Ranking seven arrangements of BeHeH⁵⁺ at R = 1 bohr

Two electrons move in the continuum around fixed charges Z = 4, 2 and 1. In atomic units Ĥ is the sum of h = −∇²/2 − ΣZ/r for each electron and the Coulomb energies among the electrons and among the centres. With R = 1, the shapes are:
(a) Be, H and He lie on a line in that order, with spacings R and 3R/2 (C∞v)
(b) Be, He and H lie on a line in that order, with spacings R and 3R/2 (C∞v)
(c) H, He and Be lie on a line in that order, with spacings R and 2R (C∞v)
(d) H, Be and He lie on a line in that order, with spacings R and 2R (C∞v)
(e) He, H and Be lie on a line in that order, with spacings R and 2R (C∞v)
(f) He, Be and H lie on a line in that order, with spacings R and 2R (C∞v)
(g) Be, H and He lie on a line in that order, with spacings R and 2R (C∞v)
How are their lowest singlets and triplets ordered?

Bounds are rounded outwards (lower ones down, upper ones up). Widths come from the printed bounds.

Each shape's own Coulomb energy, and certified bounds on its lowest one-electron levels, are:

shape | centres' energy | lower bounds on the levels of h
(a) | 4/1 + 2/1.5 + 8/2.5 ≈ 8.533 | 1σ −9.818, 2σ −4.766, 3σ −3.970
(b) | 8/1 + 2/1.5 + 4/2.5 ≈ 10.933 | 1σ −10.465, 2σ −6.012, 1π −4.030
(c) | 2/1 + 8/2 + 4/3 ≈ 7.333 | 1σ −9.342, 2σ −4.994, 3σ −3.495
(d) | 4/1 + 8/2 + 2/3 ≈ 8.667 | 1σ −10.006, 2σ −4.549, 3σ −4.086
(e) | 2/1 + 4/2 + 8/3 ≈ 6.667 | 1σ −9.176, 2σ −4.541, 3σ −3.588
(f) | 8/1 + 4/2 + 2/3 ≈ 10.667 | 1σ −10.541, 2σ −5.746, 1π −4.031
(g) | 4/1 + 2/2 + 8/3 ≈ 7.667 | 1σ −9.682, 2σ −4.368, 3σ −3.792

The electrons' repulsion is positive, so filling those levels gives a lower bound, called bare. Bazley's bound restores part of the repulsion, by the Cauchy–Schwarz inequality 1/r₁₂ ≥ (Q r₁₂ Q)⁻¹ on a set Q of orbital pairs. Correlated Gaussians give the upper bound. If that lies below Bazley's bound ρ on the next level of the same symmetry (or a later one, if several are treated together), their residual, weighted by the inverse kinetic energy, gives a third lower bound (Temple and Lehmann). The lowest singlet has no node and so is totally symmetric, while for other spins the lower bounds are taken over every symmetry and Gaussians are tried in the likeliest. The leading configurations' weights are uncertified. Energies below include the centres' own, unrounded. Each enclosure's width is divided by the difference between the table's highest and lowest upper bounds, and braces group overlapping enclosures.

singlet | lowest found | bare | Bazley | best enclosure | width
(a) | ¹Σ⁺ (1σ)² 98% | −11.103 | −8.981 | [−8.7695257, −8.7694927] | 0.0020%
(b) | ¹Σ⁺ (1σ)² 97% | −9.997 | −7.905 | [−7.6949451, −7.6949310] | 0.00085%
(c) | ¹Σ⁺ (1σ)² 98% | −11.351 | −9.225 | [−9.0005810, −9.0005590] | 0.0013%
(d) | ¹Σ⁺ (1σ)² 98% | −11.346 | −9.190 | [−8.9966711, −8.9966296] | 0.0025%
(e) | ¹Σ⁺ (1σ)² 98% | −11.686 | −9.568 | [−9.3287661, −9.3287529] | 0.00079%
(f) | ¹Σ⁺ (1σ)² 98% | −10.416 | −8.311 | [−8.1061421, −8.1061304] | 0.00070%
(g) | ¹Σ⁺ (1σ)² 98% | −11.698 | −9.523 | [−9.3610102, −9.3609851] | 0.0015%

So (g) < (e) < (c) < (d) < (a) < (f) < (b), with (g) the lowest of these by at least 0.0322190. Of 21 comparisons with the upper bounds, the bare bounds settle 0, Bazley's 19 and the best 21. Without the centres' energy the order is (f) < (b) < (d) < (a) < (g) < (c) < (e).

triplet | lowest found | bare | Bazley | best enclosure | width
(a) | ³Σ⁺ 1σ 2σ 90% | −6.051 | −5.395 | [−5.389485, −5.389145] | 0.016%
(b) | ³Σ⁺ 1σ 2σ 99% | −5.544 | −4.601 | [−4.5707434, −4.5706559] | 0.0042%
(c) | ³Σ⁺ 1σ 2σ 99% | −7.003 | −6.486 | [−6.4752947, −6.4752295] | 0.0032%
(d) | ³Σ⁺ 1σ 2σ 94% | −5.889 | −5.271 | [−5.263909, −5.263622] | 0.014%
(e) | ³Σ⁺ 1σ 2σ 98% | −7.051 | −6.656 | [−6.6396137, −6.6395363] | 0.0037%
(f) | ³Σ⁺ 1σ 2σ over 99% | −5.621 | −4.654 | [−4.6334883, −4.6334008] | 0.0042%
(g) | ³Σ⁺ 1σ 2σ 70% | −6.384 | −5.682 | [−5.676938, −5.676202] | 0.036%

So (e) < (c) < (g) < (a) < (d) < (f) < (b), with (e) the lowest of these by at least 0.1642416. Of 21 comparisons with the upper bounds, the bare bounds settle 12, Bazley's 21 and the best 21. Without the centres' energy the order is (b) < (f) < (d) < (a) < (c) < (g) < (e).